Casimir bounds for Cr₁₂ as a 12-site fragment of the triangular lattice

All 12 sites are Cr³⁺ (s = 3/2). H = Σ J Sᵢ·Sⱼ over 23 bonds (model values, cm⁻¹):
J = 10 on 1–2, 1–3, 1–4, 2–4, 2–5, 3–4, 3–6, 4–5, 4–6, 4–7, 5–7, 6–7, 6–8, 6–9, 7–9, 7–10, 8–9, 8–11, 9–10, 9–11, 9–12, 10–12, 11–12
Bound E₀, the lowest of its 1.7×10⁷ energies, by splitting H into solvable pieces.

Bounds are rounded outwards (lower ones down, upper ones up). Gaps, the slack and its shares come from the printed numbers.

If H is a sum of pieces, E₀ is at least the sum of their lowest eigenvalues. S(A) sums the spins on the sites A, so S(A)² = Σ s(s+1) + 2Σ Sᵢ·Sⱼ. Two such spins of sizes a and b, coupled to c (written a ⊗ b → c), have S(A)·S(B) = [c(c+1) − a(a+1) − b(b+1)]/2. Images are under the 4 symmetries generated by (1 2)(3 5)(6 7)(8 10)(11 12) and (1 11)(2 12)(3 8)(4 9)(5 10).

Minimizing each bond, E₀ ≥ −23×10×(3/2)×(3/2 + 1) = −862.5. That would need S₄·S(1,2,3,5,6,7) = −6×3.75 = −22.5, below its minimum −15.

A star is a site with some of its neighbours. A linear program shares the couplings among stars:
  5 S₄·S(1,2,3,5,6,7) ≥ −5×(3/2)×(9 + 1) = −75; likewise S₉·S(6,7,8,10,11,12)
  5 S₆·S(3,4,7,8,9) ≥ −5×(3/2)×(15/2 + 1) = −63.75; likewise S₇·S(4,5,6,9,10)
  5 S₁·S(2,3,4) ≥ −5×(3/2)×(9/2 + 1) = −41.25; likewise S₂·S(1,4,5), S₁₁·S(8,9,12) and S₁₂·S(9,10,11)
  5 S₃·S(1,4,6) ≥ −5×(3/2)×(9/2 + 1) = −41.25; likewise S₅·S(2,4,7), S₈·S(6,9,11) and S₁₀·S(7,9,12)
Pairs in several pieces get their full J: 2×5 = 10 on 1–2, 1–3, 1–4, 3–4, 3–6, 4–6, 6–7 (and pairs equivalent by symmetry). So E₀ ≥ −2×75 − 2×63.75 − 4×41.25 − 4×41.25 = −607.5. No weights do better: ⟨Sᵢ·Sⱼ⟩ = −3.75 on 1–2, 11–12; −2.25 on 1–3, 1–4, 2–4, 2–5, 4–6, 4–7, 6–7, 6–9, 7–9, 8–11, 9–11, 9–12, 10–12; −3 on 3–4, 3–6, 4–5, 5–7, 6–8, 7–10, 8–9, 9–10 obeys all such inequalities at this energy. But it makes S(1,2,4)² = 11.25 + 2×(−3.75 − 2×2.25) = −5.25, below its minimum 0.75.

Adding triangles:
  (5/7) S₆·S(3,7,8) ≥ −(5/7)×(3/2)×(9/2 + 1) = −165/28; likewise S₇·S(5,6,10)
  (15/7) S₁·S(2,3) ≥ −(15/7)×(3/2)×(3 + 1) = −90/7; likewise S₂·S(1,5), S₁₁·S(8,12) and S₁₂·S(10,11)
  (20/7) S(1,2,4)² ≥ (20/7)×(1/2)×(3/2) = 15/7; likewise S(9,11,12)²
  (15/7) S(1,3,4)² ≥ (15/7)×(1/2)×(3/2) = 45/28; likewise S(2,4,5)², S(8,9,11)² and S(9,10,12)²
  (25/7) S₃·S(1,6) ≥ −(25/7)×(3/2)×(3 + 1) = −150/7; likewise S₅·S(2,7), S₈·S(6,11) and S₁₀·S(7,12)
  (20/7) S(3,4,6)² ≥ (20/7)×(1/2)×(3/2) = 15/7; likewise S(4,5,7)², S(6,8,9)² and S(7,9,10)²
  (15/7) S(4,6,7)² ≥ (15/7)×(1/2)×(3/2) = 45/28; likewise S(6,7,9)²
Pairs in several pieces get their full J: 40/7 + 2×15/7 = 10 on 1–2; 30/7 + 25/7 + 15/7 = 10 on 1–3; 40/7 + 30/7 = 10 on 1–4, 3–4, 4–6; 40/7 + 25/7 + 5/7 = 10 on 3–6; 2×30/7 + 2×5/7 = 10 on 6–7 (and pairs equivalent by symmetry). Subtract the squares' s(s+1) terms, 90×(15/4) = 675/2. So E₀ ≥ −2×165/28 − 4×90/7 + 2×15/7 + 4×45/28 − 4×150/7 + 4×15/7 + 2×45/28 − 675/2 = −6495/14. Bicliques such as S(1,4)·S(2,3) gain nothing.

S(A)², S(B)² and S(A)·S(B) commute, so mixed pieces are solvable too, bonded or not:
  3.6 S₆·S(3,4,7,8,9) + 0.5 S(3,4,7,8,9)² is least at 3/2 ⊗ 9/2 → 3: 3.6×(−8.25) + 0.5×24.75 = −17.325 [2 images]
  −0.5 S₃·S(6,7,8,9) + 0.15 S(6,7,8,9)² is least at 3/2 ⊗ 2 → 7/2: −0.5×3 + 0.15×6 = −0.6 [4 images]
  5 S₁·S(2,3,4) + 1.05 S(2,3,4)² is least at 3/2 ⊗ 7/2 → 2: 5×(−6.75) + 1.05×15.75 = −17.2125 [4 images]
  5 S₃·S(1,4,6) + 1.45 S(1,4,6)² is least at 3/2 ⊗ 5/2 → 1: 5×(−5.25) + 1.45×8.75 = −13.5625 [4 images]
  0.4 S(3,7)·S(4,6) − 0.4 S(3,7)² + 0.4 S(4,6)² is least at 3 ⊗ 2 → 1: 0.4×(−8) − 0.4×12 + 0.4×6 = −5.6 [4 images]
  −0.5 S₄·S(6,8,9) + 0.6 S(6,8,9)² is least at 3/2 ⊗ 1/2 → 2: −0.5×0.75 + 0.6×0.75 = 0.075 [4 images]
  −2.1 S₁·S₅ ≥ −2.1×(3/2)×(3/2) = −4.725; likewise S₂·S₃, S₈·S₁₂ and S₁₀·S₁₁
  −2.9 S₁·S₆ ≥ −2.9×(3/2)×(3/2) = −6.525; likewise S₂·S₇, S₆·S₁₁ and S₇·S₁₂
Pairs in several pieces get their full J: 2×5 = 10 on 1–2, 1–3; 5 + 2.9 + 2.1 = 10 on 1–4; 2.1 − 2.1 = 0 on 1–5; 2.9 − 2.9 = 0 on 1–6; 5 + 2.1 + 1.2 + 1 + 0.4 + 0.3 = 10 on 3–4; 5 + 3.6 + 1.2 + 0.4 + 0.3 − 0.5 = 10 on 3–6; 1 + 0.3 − 0.5 − 0.8 = 0 on 3–7; 1 − 2×0.5 = 0 on 3–8, 3–9; 3.6 + 2.9 + 1.2 + 1 + 0.8 + 0.4 + 2×0.3 − 0.5 = 10 on 4–6; 2×1 − 4×0.5 = 0 on 4–9; 2×3.6 + 4×0.4 + 4×0.3 = 10 on 6–7 (and pairs equivalent by symmetry). Subtract the squares' s(s+1) terms, 44.6×3.75 = 167.25. So E₀ ≥ −2×17.325 − 4×0.6 − 4×17.2125 − 4×13.5625 − 4×5.6 + 4×0.075 − 4×4.725 − 4×6.525 − 167.25 = −394.5.

Any state's mean energy bounds E₀ from above. A collinear state with 2, 3, 7, 8, 12 down frustrates 1–4, 4–5, 4–6, 6–9, 9–10, 9–11 and gives −17×22.5 + 6×22.5 = −247.5. In a coupled state Sᵢ acts as gᵢS(A) (projection theorem), with g = 1 at first. Joining A to B adds the energy K times the product S(A)·S(B), where K = Σ J gᵢgⱼ over the bonds between them:
  Align S(1,5) to 3: g = 1/2.
  Align S(3,7,8) to 9/2: g = 1/3.
  Align S(4,9) to 3: g = 1/2.
  Align S(10,11) to 3: g = 1/2.
  S(3,7,8) with S(4,9), 9/2 ⊗ 3 → 9/2: product (24.75 − 24.75 − 12)/2 = −6, K = 4×10×(1/3)×(1/2) = 20/3, energy −40; g scales by (24.75 − 6)/24.75 = 25/33 and 8/33.
  S(3,4,7,8,9) with S₆, 9/2 ⊗ 3/2 → 3: product (12 − 24.75 − 3.75)/2 = −8.25, K = 3×10×(25/99) + 2×10×(4/33) = 10, energy −82.5; g scales by (24.75 − 8.25)/12 = 11/8 and −3/8.
  S(1,5) with S₂, 3 ⊗ 3/2 → 3/2: product (3.75 − 12 − 3.75)/2 = −6, K = 2×10×(1/2) = 10, energy −60; g scales by (12 − 6)/3.75 = 8/5 and −3/5.
  S(1,2,5) with S(3,4,6,7,8,9), 3/2 ⊗ 3 → 3/2: product (3.75 − 3.75 − 12)/2 = −6, K = 2×10×(25/72)×(4/5) + 2×10×(1/6)×(4/5) + 10×(−3/5)×(1/6) = 65/9, energy −130/3; g scales by (3.75 − 6)/3.75 = −3/5 and 8/5.
  S(1…9) with S₁₂, 3/2 ⊗ 3/2 → 3: product (12 − 3.75 − 3.75)/2 = 2.25, K = 10×(4/15) = 8/3, energy 6; g scales by 1/2 and 1/2.
  S(1…9,12) with S(10,11), 3 ⊗ 3 → 0: product (0 − 12 − 12)/2 = −12, K = 2×10×(5/18)×(1/2) + 2×10×(2/15)×(1/2) + 2×10×(1/2)×(1/2) = 82/9, energy −328/3.
So E₀ ≤ −40 − 82.5 − 60 − 130/3 + 6 − 328/3 = −1975/6, with S = 0.

method | certified E₀ | relative gap to −357.68
23 bonds | ≥ −862.50 | 141%
+ 198 stars | ≥ −607.50 | 70%
+ 12 triangles | ≥ −463.93 | 30%
+ 13 bicliques | ≥ −463.93 | 30%
30 pieces as above | ≥ −394.50 | 10%
best mixed pieces found on pairs, ≤ 6 connected sites, stars or bicliques (0.6 s) | ≥ −387.19 | 8.3%
SDP, ⟨O†O⟩ ≥ 0 for O linear in the spins (21 moments, <0.1 s) | ≥ −476.29 | 33%
SDP, O quadratic (612 moments, 1 s) | ≥ −364.38 | 1.9%
collinear | ≤ −247.50 | 31%
coupled | ≤ −329.16 | 8.0%
matrix-product state (80 multiplets kept, S = 0, 2 s) | ≤ −357.68 | 0

Uncertified ⟨Sᵢ·Sⱼ⟩, averaged over images, in the matrix-product state (coupled state in brackets): −2.51 (−3.00) on 1–2, −2.75 (−2.33) on 1–3, −0.71 (−0.10) on 1–4, −0.45 (−0.90) on 3–4, −2.30 (−1.88) on 3–6, −1.07 (−1.00) on 4–6, −1.67 (−2.08) on 6–7. The last split's slack, −357.68 + 394.5 = 36.82, divides among its pieces by how far their means in that state (from unrounded correlations) exceed their minima:
piece | mean | minimum | share with images
5 S₃·S(1,4,6) + 1.45 S(1,4,6)² | −10.65 | −13.5625 | 32%
−0.5 S₄·S(6,8,9) + 0.6 S(6,8,9)² | 1.86 | 0.075 | 19%
5 S₁·S(2,3,4) + 1.05 S(2,3,4)² | −16.1 | −17.2125 | 12%
0.4 S(3,7)·S(4,6) − 0.4 S(3,7)² + 0.4 S(4,6)² | −4.54 | −5.6 | 12%
−2.9 S₁·S₆ | −5.67 | −6.525 | 9%
−0.5 S₃·S(6,7,8,9) + 0.15 S(6,7,8,9)² | 0.19 | −0.6 | 9%
−2.1 S₁·S₅ | −4.29 | −4.725 | 5%
3.6 S₆·S(3,4,7,8,9) + 0.5 S(3,4,7,8,9)² | −16.81 | −17.325 | 3%
Rounding makes the shares total 101%.